A ladder of bounds on the lowest ¹A₁, ³A₁ and ³B₂ levels of LiH₄⁵⁺ (centred square, R = 1.5 bohr)

Two electrons move in the continuum around fixed nuclei: Li, H(2), H(3) and H(4) go round a square, at a distance R from H(1) at its centre, where R = 1.5. In atomic units Ĥ = h₁ + h₂ + 1/r₁₂, with h = −∇²/2 − 1/r_H(1) − 3/r_Li − 1/r_H(2) − 1/r_H(3) − 1/r_H(4). Energies omit the nuclear repulsion, 3·1/1.5 + 3/1.5 + 2·1/2.121 + 2·3/2.121 + 1/3 + 3/3 ≈ 9.105. The point group is C2v, with H(1) at (0, 0, −0.43), Li at (0, 0, 1.07), H(2) at (0, 1.50, −0.43) and H(3) at (0, 0, −1.93) and the others placed by symmetry. In each of the sectors ¹A₁ (totally symmetric), ³A₁ and ³B₂ (transforming like y), the levels are E₀ ≤ E₁ ≤ …, with each multiplet counted once. Enclose E₀.

Bounds are rounded outwards (lower ones and ρ down, upper ones up). Percentage gaps come from the printed numbers.

The simplest bound unites the centres. With the hydrogen-like g_A = −∇²/2 − 7/r_A, h = (1/7)g_H(1) + (3/7)g_Li + (1/7)g_H(2) + (1/7)g_H(3) + (1/7)g_H(4), so dropping the repulsion and filling each g's shells gives at least −49 for singlets (1s²) and −30.625 for triplets (1s 2s). The states of h below −1.19 are counted by the eigenvalues above 1 of its Birman–Schwinger kernel. Expanding that in 1925 Sturmians, with a bound on the rest, shows that eigenvalue number 28 is at most 0.974, so there are only 27: 12×a₁ + 6×b₂ + 6×b₁ + 3×a₂. Gaussian orbitals |i⟩ approximate those, and 4×a₁ + 2×b₁ + b₂ more allow for correlation. Bounds on their residuals prove h ≥ Σ eᵢ|i⟩⟨i| − 1.19(1 − P), where P projects on all 34. These are the main ones used below, with their radius about the centre of charge, their mean inverse distance from each kind of centre (which shows where they sit) and their e:

orbital | √⟨r²⟩ | ⟨1/r_H(1)⟩ | ⟨1/r_Li⟩ | ⟨1/r_H(2)⟩ | ⟨1/r_H(3)⟩ | e
1a₁ | 1.17 | 0.70 | 2.96 | 0.48 | 0.34 | −6.472
2a₁ | 1.18 | 1.39 | 0.77 | 0.69 | 0.64 | −4.104
1b₂ | 1.60 | 0.72 | 0.65 | 0.79 | 0.44 | −3.335
3a₁ | 1.9 | 0.74 | 0.58 | 0.51 | 1.11 | −2.839
4a₁ | 2.1 | 0.67 | 0.66 | 0.62 | 0.37 | −2.664
2b₂ | 1.9 | 0.57 | 0.72 | 0.59 | 0.42 | −2.479
5a₁ | 2.3 | 0.55 | 0.70 | 0.57 | 0.35 | −2.311
3b₂ | 2.9 | 0.46 | 0.43 | 0.44 | 0.32 | −1.794
4b₂ | 2.7 | 0.45 | 0.42 | 0.49 | 0.51 | −1.662

¹A₁ has 16·17/2 (a₁⊗a₁) + 7·8/2 (b₂⊗b₂) + 8·9/2 (b₁⊗b₁) + 3·4/2 (a₂⊗a₂) = 206 configurations. ³A₁ has 16·15/2 (a₁⊗a₁) + 7·6/2 (b₂⊗b₂) + 8·7/2 (b₁⊗b₁) + 3·2/2 (a₂⊗a₂) = 172 configurations. ³B₂ has 16·7 (a₁⊗b₂) + 8·3 (b₁⊗a₂) = 136 configurations. Without repulsion a configuration has its bare energy, the sum of its e. A state with an electron outside P is only known to lie above −6.472 − 1.19 = −7.662, a ceiling on every bound from these orbitals. Bazley's projection restores part of the repulsion: by Cauchy–Schwarz, 1/r₁₂ is at least the operator that is (Q r₁₂ Q)⁻¹ on a set Q of configurations and 0 elsewhere, so that replacement lowers every level.

Alone in Q, a configuration is lifted by 1/⟨r₁₂⟩, which is less than its true ⟨1/r₁₂⟩, while the others stay at their bare energies. The lowest few are:

sector | configuration | bare | ⟨r₁₂⟩ | bare + 1/⟨r₁₂⟩ | ⟨1/r₁₂⟩
¹A₁ | (1a₁)² | −6.472 − 6.472 = −12.944 | 0.7435 | −11.60 | 1.85
¹A₁ | 1a₁ 2a₁ | −6.472 − 4.104 = −10.576 | 1.702 | −9.99 | 0.780
¹A₁ | 1a₁ 3a₁ | −6.472 − 2.839 = −9.311 | 2.469 | −8.91 | 0.584
¹A₁ | 1a₁ 4a₁ | −6.472 − 2.664 = −9.136 | 1.970 | −8.63 | 0.664
³A₁ | 1a₁ 2a₁ | −6.472 − 4.104 = −10.576 | 1.794 | −10.02 | 0.639
³A₁ | 1a₁ 3a₁ | −6.472 − 2.839 = −9.311 | 2.510 | −8.91 | 0.501
³A₁ | 1a₁ 4a₁ | −6.472 − 2.664 = −9.136 | 2.006 | −8.64 | 0.588
³A₁ | 1a₁ 5a₁ | −6.472 − 2.311 = −8.783 | 2.091 | −8.30 | 0.567
³B₂ | 1a₁ 1b₂ | −6.472 − 3.335 = −9.807 | 1.883 | −9.28 | 0.616
³B₂ | 1a₁ 2b₂ | −6.472 − 2.479 = −8.951 | 1.977 | −8.45 | 0.642
³B₂ | 1a₁ 3b₂ | −6.472 − 1.794 = −8.266 | 2.886 | −7.92 | 0.418
³B₂ | 1a₁ 4b₂ | −6.472 − 1.662 = −8.134 | 3.015 | −7.80 | 0.405

With Q made of all configurations of the lowest orbitals (50 s in all), each sector's first two levels are bounded as follows:

orbitals | size of Q in ¹A₁ | E₀ ≥ | E₁ ≥ | size of Q in ³A₁ | E₀ ≥ | E₁ ≥ | size of Q in ³B₂ | E₀ ≥ | E₁ ≥
1 | 1 | −11.600 | −10.576 | 0 | −10.576 | −9.311 | 0 | −9.807 | −8.951
2 | 3 | −11.577 | −9.958 | 1 | −10.019 | −9.311 | 0 | −9.807 | −8.951
3 | 4 | −11.576 | −9.957 | 1 | −10.019 | −9.311 | 2 | −9.276 | −8.951
4 | 5 | −11.574 | −9.956 | 1 | −10.019 | −9.311 | 2 | −9.276 | −8.951
6 | 12 | −11.557 | −9.925 | 6 | −9.996 | −8.885 | 4 | −9.273 | −8.951
9 | 21 | −11.534 | −9.920 | 12 | −9.993 | −8.885 | 10 | −9.260 | −8.402
13 | 38 | −11.528 | −9.913 | 25 | −9.988 | −8.866 | 23 | −9.251 | −8.400
27 | 126 | −11.515 | −9.908 | 99 | −9.985 | −8.859 | 90 | −9.248 | −8.379
30 | 160 | −11.497 | −9.895 | 130 | −9.980 | −8.853 | 105 | −9.247 | −8.379
34 | 206 | −11.409 | −9.882 | 172 | −9.974 | −8.846 | 136 | −9.242 | −8.360

For a normalized ψ of K symmetrized correlated Gaussians, λ = ⟨Ĥ⟩ is an upper bound and r = (Ĥ − λ)ψ is the residual. If λ < ρ ≤ E₁, then (Ĥ − E₀)(Ĥ − ρ) ≥ 0, which gives Temple's E₀ ≥ λ − ‖r‖²/(ρ − λ). Even with half its kinetic energy, h is certified to stay above −12.9. So with T the electrons' kinetic energy and any s > 0, Ĥ + c ≥ (T + s)/2 for c = 25.8 + s/2. Dividing the product by Ĥ + c discounts the residual's short wavelengths, and gives the weighted bound E₀ ≥ λ − μ(ρ + c)/(ρ − λ) for a certified μ ≥ 2⟨r|(T + s)⁻¹|r⟩. Both norms are rounded up far enough to cover the rounding of λ.

¹A₁ has ρ = −9.882, s = 5 and c = 28.3:

K | λ | ‖r‖² | μ | Temple's bound | weighted bound | seconds
2 | −11.037 | 35.2 | 0.415 | −41.6 | −17.655 | 0.2
4 | −11.193 | 23.2 | 0.128 | −28.9 | −12.992 | 0.4
8 | −11.242 | 13.7 | 0.0363 | −21.4 | −11.734 | 0.7
16 | −11.258 | 7.51 | 0.00766 | −16.72 | −11.361 | 1.7
32 | −11.2616 | 2.97 | 0.00134 | −13.42 | −11.2795 | 3.8
64 | −11.26215 | 1.39 | 0.000140 | −12.27 | −11.26402 | 11
128 | −11.262202 | 0.533 | 1.30×10⁻⁵ | −11.649 | −11.262376 | 37

In the last row ρ − λ = 1.380202, so the weighted bound subtracts 1.30×10⁻⁵·18.418/1.380202 ≤ 0.000174.

³A₁ has ρ = −8.846, s = 5 and c = 28.3:

K | λ | ‖r‖² | μ | Temple's bound | weighted bound | seconds
4 | −9.872 | 17.5 | 0.122 | −27.0 | −12.186 | 0.3
8 | −9.922 | 12.0 | 0.0610 | −21.1 | −11.025 | 0.6
16 | −9.949 | 7.23 | 0.0202 | −16.51 | −10.306 | 1.4
32 | −9.9581 | 3.72 | 0.00433 | −13.31 | −10.0339 | 3.2
64 | −9.95985 | 1.68 | 0.000550 | −11.47 | −9.96946 | 10
128 | −9.960064 | 0.653 | 5.59×10⁻⁵ | −10.547 | −9.961041 | 34
256 | −9.960084 | 0.328 | 6.98×10⁻⁶ | −10.255 | −9.960206 | 130

In the last row ρ − λ = 1.114084, so the weighted bound subtracts 6.98×10⁻⁶·19.454/1.114084 ≤ 0.000122.

³B₂ has ρ = −8.36, s = 5 and c = 28.3:

K | λ | ‖r‖² | μ | Temple's bound | weighted bound | seconds
2 | −9.011 | 23.5 | 0.355 | −45.2 | −19.885 | 0.1
4 | −9.151 | 16.8 | 0.107 | −30.4 | −11.849 | 0.3
8 | −9.200 | 9.12 | 0.0385 | −20.1 | −10.114 | 0.7
16 | −9.217 | 5.34 | 0.0115 | −15.45 | −9.485 | 1.6
32 | −9.2229 | 2.95 | 0.00247 | −12.65 | −9.2800 | 4.2
64 | −9.22391 | 1.36 | 0.000315 | −10.80 | −9.23119 | 11
128 | −9.22403 | 0.691 | 4.62×10⁻⁵ | −10.024 | −9.22510 | 37

In the last row ρ − λ = 0.86403, so the weighted bound subtracts 4.62×10⁻⁵·19.94/0.86403 ≤ 0.00107.

Here are the lower bounds together. In brackets is each one's gap to the best upper bound, relative to the ionization energy (the ion's ground energy, from a separate trial function, less this level's upper bound: −6.469 + 11.262 = 4.793 for ¹A₁, −6.469 + 9.960 = 3.491 for ³A₁, −6.469 + 9.224 = 2.755 for ³B₂).

method | ¹A₁ | ³A₁ | ³B₂
united centres | −49 (787%) | −30.625 (592%) | −30.625 (777%)
bare | −12.944 (35%) | −10.576 (18%) | −9.807 (21%)
Bazley, one configuration | −11.600 (7.0%) | −10.019 (1.7%) | −9.276 (1.9%)
Bazley, 34 orbitals | −11.409 (3.1%) | −9.974 (0.40%) | −9.242 (0.65%)
Temple | −11.649 (8.1%) | −10.255 (8.4%) | −10.024 (29%)
weighted | −11.262376 (0.0036%) | −9.960206 (0.0035%) | −9.22510 (0.039%)
E₀ ∈ | [−11.262376, −11.262202] | [−9.960206, −9.960084] | [−9.22510, −9.22403]

³A₁ − ¹A₁ is in [1.301996, 1.302292], and the first row whose bound on ³A₁ proves that order is "bare". ³B₂ − ¹A₁ is in [2.037102, 2.038346], and the first row whose bound on ³B₂ proves that order is "bare". Adding at least 9.104 for the centres puts ¹A₁ above −2.159, at least 5.063 above separated ground-state Li⁺ + H⁺ + H⁺ + H⁺ + H⁺ (at most −(3 − 5/16)² ≤ −7.222, by a screened 1s² trial function). Adding at least 9.104 for the centres puts ³A₁ above −0.857, at least 4.143 above separated ground-state Li²⁺ + H + H⁺ + H⁺ + H⁺ (−9/2 − 1/2 = −5). The lowest triplet is ³A₁, as the same methods give ³B₂ ≥ −9.22510, ³B₁ ≥ −8.785 and ³A₂ ≥ −8.055. The last trial functions have these means, which are not bounds (Σ runs over the electrons, and equivalent centres are averaged):

state | kinetic energy | r₁₂ | 1/r₁₂ | Σ1/r_H(1) | Σ1/r_Li | Σ1/r_H(2) | Σ1/r_H(3)
¹A₁ | 7.007 | 0.913 | 1.499 | 1.469 | 5.211 | 0.983 | 0.700
³A₁ | 5.780 | 1.95 | 0.582 | 2.013 | 3.642 | 1.170 | 1.042
³B₂ | 5.610 | 2.08 | 0.543 | 1.401 | 3.513 | 1.314 | 0.808